Thermal magnetization of the spin-½ transverse-field Ising ferromagnet on the honeycomb lattice at T = 4

The infinite honeycomb lattice has sites A and B in each cell (x,y). The bonds are A–B, A–B(−1,0), A–B(0,−1) and their translates, where a bare letter means cell 0. Each site has Pauli matrices X, Y, Z, and H is the sum of −XᵢXⱼ over bonds and −Zᵢ over sites. Bound ⟨Z₁⟩, where spin 1 is on A, in any equilibrium state at temperature T = 4 that has all of H's symmetries.

Bounds are rounded outwards (lower ones down, upper ones up), unless marked "about". Gaps come from the printed numbers.

In equilibrium no local operator a can lower the free energy, which gives the energy–entropy balance ⟨a†[H,a]⟩/T ≥ ⟨a†a⟩ ln(⟨a†a⟩/⟨aa†⟩). The right side is convex, and so at least its tangent (1 + t)⟨a†a⟩ − c⟨aa†⟩ whenever c ≥ eᵗ.

Number the nearby sites 2 = B, 3 = B(−1,0), 4 = B(0,−1), 5 = A(1,0), 6 = A(0,1). Then [H, X₁] = −2iY₁ and [H, Z₁] = 2iY₁X₂ + 2iY₁X₃ + 2iY₁X₄, and so on. Symmetry, with complex conjugation, reduces the averages needed below to m₁ = ⟨Z₁⟩, m₂ = ⟨X₁X₂⟩, m₃ = ⟨Y₁Y₂⟩, m₄ = ⟨Z₁Z₂⟩, m₅ = ⟨X₂X₃⟩ and m₆ = ⟨Z₁X₂X₃⟩. Each inequality is scaled to whole numbers.

For a lower bound:
a = X₂ has ⟨a†a⟩ = 1, ⟨aa†⟩ = 1 and ⟨a†[H,a]⟩ = 2m₁, and with t = 0, c = 1 gives m₁ ≥ 0.
So m₁ ≥ 0.

For an upper bound:
a = X₁X₂ + Y₁Y₂ + Z₁Z₂ has ⟨a†a⟩ = 3 − 2m₂ − 2m₃ − 2m₄, ⟨aa†⟩ = 3 − 2m₂ − 2m₃ − 2m₄ and ⟨a†[H,a]⟩ = 16m₂ − 16m₅, and with t = 0, c = 1 gives m₂ − m₅ ≥ 0.
a = X₂ − iY₂ + X₁ − iY₁ has ⟨a†a⟩ = 4 + 4m₁ + 2m₂ + 2m₃, ⟨aa†⟩ = 4 − 4m₁ + 2m₂ + 2m₃ and ⟨a†[H,a]⟩ = 8 + 4m₁ + 16m₂ + 4m₃ − 4m₄ − 8m₆, and with t = 1/2, c = 5/3 gives 8 − 35m₁ + 13m₂ + 4m₃ − 3m₄ − 6m₆ ≥ 0.
a = X₂ − iY₂ − X₁Z₂ has ⟨a†a⟩ = 3 + 2m₁ + 2m₂, ⟨aa†⟩ = 3 − 2m₁ − 2m₂ and ⟨a†[H,a]⟩ = 8 + 8m₁ + 14m₂ + 2m₃ + 8m₅ + 4m₆, and with t = 1, c = 11/4 gives 17 − 30m₁ − 24m₂ + 2m₃ + 8m₅ + 4m₆ ≥ 0.
a = X₂ − iY₂ − X₁ + iY₁ has ⟨a†a⟩ = 4 + 4m₁ − 2m₂ − 2m₃, ⟨aa†⟩ = 4 − 4m₁ − 2m₂ − 2m₃ and ⟨a†[H,a]⟩ = 8 + 12m₁ + 8m₂ − 4m₃ + 4m₄ + 8m₆, and with t = 1, c = 11/4 gives 10 − 32m₁ + m₂ − 5m₃ + 2m₄ + 4m₆ ≥ 0.
Added with weights 32, 5, 4, 5, these make 158 − 455m₁ + 6m₂ + 3m₃ − 5m₄ + 6m₆ ≥ 0. As no m exceeds 1 in size, m₁ ≤ 178/455, about 0.391.

Imposing this for every a on k connected sites, at 12 equally spaced t up to ±1.1, with stationarity and positive density matrices on k + 1 sites, is a semidefinite program. Gaps are relative to the last interval's midpoint, 0.233.
k | shapes of k sites | unknown averages | m₁ ≥ | m₁ ≤ | gap | time
1 | 1 | 4 | 0.108 | 0.400 | 125% | 0.07 s
2 | 1 | 12 | 0.167 | 0.295 | 55% | 0.1 s
3 | 1 | 74 | 0.188 | 0.277 | 38% | 1 s

At k = 3, the range is [−0.877, 0.877] without the balance inequalities, [0.188, 0.491] with only the negative t, [0.153, 0.277] with only the positive t, and [0.183, 0.280] with four t up to ±0.9. Leaving out stationarity gives [0.179, 0.286]. At other temperatures, with the t spaced to suit, it is [0.059, 0.066] at T = 16, [0.110, 0.136] at T = 8, [0.269, 0.506] at T = 2 and [0.292, 0.736] at T = 1.